Pair creation of bosons on a graph of five sites and five bonds

The a are boson annihilation operators. Enclose the lowest eigenvalue E₀ of
  (a) H = 10a₁†a₁ + 12a₂†a₂ + 10a₃†a₃ + 10a₄†a₄ + 10a₅†a₅ + (a₁a₂ + a₂a₃ + 2a₂a₄ + 2a₂a₅ + 2a₄a₅ + h.c.)
  (b) H = 8a₁†a₁ + 4a₂†a₂ + 8a₃†a₃ + 8a₄†a₄ + 8a₅†a₅ − (2a₁a₂ + 2a₂a₃ − a₂a₄ − a₂a₅ − a₄a₅ + h.c.)
  (c) H = 7a₁†a₁ + 8a₂†a₂ + 7a₃†a₃ + 8a₄†a₄ + 8a₅†a₅ − (2a₁a₂ + 2a₂a₃ + 2a₂a₄ + 2a₂a₅ + 2a₄a₅ + h.c.)

Bounds are rounded outwards (lower ones down, upper ones up). Percentages come from the rounded numbers as printed.

(a) Write |A|² for A†A, and share each pair term between the squares of its two sites:
  |18a₁ + a₂†|² = 1 + 324a₁†a₁ + a₂†a₂ + (18a₁a₂ + h.c.)
  |a₁† + 22a₂ + a₃† + 2a₄† + 2a₅†|² = 10 + a₁†a₁ + 484a₂†a₂ + a₃†a₃ + 4a₄†a₄ + 4a₅†a₅ + (22a₁a₂ + a₃†a₁ + 2a₄†a₁ + 2a₅†a₁ + 22a₂a₃ + 44a₂a₄ + 44a₂a₅ + 2a₄†a₃ + 2a₅†a₃ + 4a₅†a₄ + h.c.)
  |a₂† + 18a₃|² = 1 + a₂†a₂ + 324a₃†a₃ + (18a₂a₃ + h.c.)
  |a₂† + 9a₄ + a₅†|² = 2 + a₂†a₂ + 81a₄†a₄ + a₅†a₅ + (9a₂a₄ + a₅†a₂ + 9a₄a₅ + h.c.)
  |a₂† + a₄† + 9a₅|² = 2 + a₂†a₂ + a₄†a₄ + 81a₅†a₅ + (a₄†a₂ + 9a₂a₅ + 9a₄a₅ + h.c.)
Subtracting these from H with weights 1/36, 1/44, 1/36, 1/9, 1/9 leaves R, where
  396R = −288 + 387a₁†a₁ + 286a₂†a₂ + 387a₃†a₃ + 316a₄†a₄ + 316a₅†a₅ − (9a₃†a₁ + 18a₄†a₁ + 18a₅†a₁ + 44a₄†a₂ + 44a₅†a₂ + 18a₄†a₃ + 18a₅†a₃ + 36a₅†a₄ + h.c.).
Its quadratic part is diagonally dominant, hence nonnegative, so E₀ ≥ −8/11 ≥ −0.7273.

For an upper bound, take (13 − a₁†a₂† − a₂†a₃† − a₂†a₄† − a₂†a₅† − a₄†a₅†)|0⟩. With amplitudes v₀ and vᵢⱼ, pair couplings g and frequencies ω, the energy is 2v₀Σ gᵢⱼvᵢⱼ + Σ (ωᵢ + ωⱼ)vᵢⱼ² over the squared norm. So ⟨H⟩ = [26·(−8) + 22 + 22 + 22 + 22 + 20]/174 = −50/87 ≤ −0.5747.

Hence −0.7273 ≤ E₀ ≤ −0.5747, a gap of 27% of the trial energy's depth below the vacuum (at 0). Numerically (uncertified) E₀ ≈ −0.6743, so the upper bound has 65% of the slack.

(b) Take
  |14a₁ − 3a₂†|² = 9 + 196a₁†a₁ + 9a₂†a₂ − (42a₁a₂ + h.c.)
  |−a₁† + 6a₂ − a₃† + a₄† + a₅†|² = 4 + a₁†a₁ + 36a₂†a₂ + a₃†a₃ + a₄†a₄ + a₅†a₅ − (6a₁a₂ − a₃†a₁ + a₄†a₁ + a₅†a₁ + 6a₂a₃ − 6a₂a₄ − 6a₂a₅ + a₄†a₃ + a₅†a₃ − a₅†a₄ + h.c.)
  |−3a₂† + 14a₃|² = 9 + 9a₂†a₂ + 196a₃†a₃ − (42a₂a₃ + h.c.)
  |a₂† + 14a₄ + a₅†|² = 2 + a₂†a₂ + 196a₄†a₄ + a₅†a₅ + (14a₂a₄ + a₅†a₂ + 14a₄a₅ + h.c.)
  |a₂† + a₄† + 14a₅|² = 2 + a₂†a₂ + a₄†a₄ + 196a₅†a₅ + (a₄†a₂ + 14a₂a₅ + 14a₄a₅ + h.c.)
Subtracting these from H with weights 1/28, 1/12, 1/28, 1/28, 1/28 leaves R, where
  84R = −94 + 77a₁†a₁ + 24a₂†a₂ + 77a₃†a₃ + 74a₄†a₄ + 74a₅†a₅ − (7a₃†a₁ − 7a₄†a₁ − 7a₅†a₁ + 3a₄†a₂ + 3a₅†a₂ − 7a₄†a₃ − 7a₅†a₃ + 7a₅†a₄ + h.c.).
Its quadratic part is diagonally dominant, hence nonnegative, so E₀ ≥ −47/42 ≥ −1.1191.

For an upper bound, take (13 + 2a₁†a₂† + 2a₂†a₃† − a₂†a₄† − a₂†a₅† − a₄†a₅†)|0⟩. So ⟨H⟩ = [26·(−11) + 12·4 + 12·4 + 12 + 12 + 16]/180 = −5/6 ≤ −0.8333.

Hence −1.1191 ≤ E₀ ≤ −0.8333, a gap of 34% of the trial energy's depth below the vacuum (at 0). Numerically E₀ ≈ −0.9657, so the lower bound has 54% of the slack.

(c) Take
  |6a₁ − a₂†|² = 1 + 36a₁†a₁ + a₂†a₂ − (6a₁a₂ + h.c.)
  |−a₁† + 7a₂ − a₃† − a₄† − a₅†|² = 4 + a₁†a₁ + 49a₂†a₂ + a₃†a₃ + a₄†a₄ + a₅†a₅ − (7a₁a₂ − a₃†a₁ − a₄†a₁ − a₅†a₁ + 7a₂a₃ + 7a₂a₄ + 7a₂a₅ − a₄†a₃ − a₅†a₃ − a₅†a₄ + h.c.)
  |−a₂† + 6a₃|² = 1 + a₂†a₂ + 36a₃†a₃ − (6a₂a₃ + h.c.)
  |−a₂† + 7a₄ − a₅†|² = 2 + a₂†a₂ + 49a₄†a₄ + a₅†a₅ − (7a₂a₄ − a₅†a₂ + 7a₄a₅ + h.c.)
  |−a₂† − a₄† + 7a₅|² = 2 + a₂†a₂ + a₄†a₄ + 49a₅†a₅ + (a₄†a₂ − 7a₂a₅ − 7a₄a₅ + h.c.)
Subtracting these from H with weights 1/6, 1/7, 1/6, 1/7, 1/7 leaves R, where
  21R = −31 + 18a₁†a₁ + 8a₂†a₂ + 18a₃†a₃ + 15a₄†a₄ + 15a₅†a₅ − (3a₃†a₁ + 3a₄†a₁ + 3a₅†a₁ + 3a₄†a₂ + 3a₅†a₂ + 3a₄†a₃ + 3a₅†a₃ + 3a₅†a₄ + h.c.).
Its quadratic part is diagonally dominant, hence nonnegative, so E₀ ≥ −31/21 ≥ −1.4762.

For an upper bound, take (8 + a₁†a₂† + a₂†a₃† + a₂†a₄† + a₂†a₅† + a₄†a₅†)|0⟩. So ⟨H⟩ = [16·(−10) + 15 + 15 + 16 + 16 + 16]/69 = −82/69 ≤ −1.1884.

Hence −1.4762 ≤ E₀ ≤ −1.1884, a gap of 24% of the trial energy's depth below the vacuum (at 0). Numerically E₀ ≈ −1.3896, so the upper bound has 70% of the slack.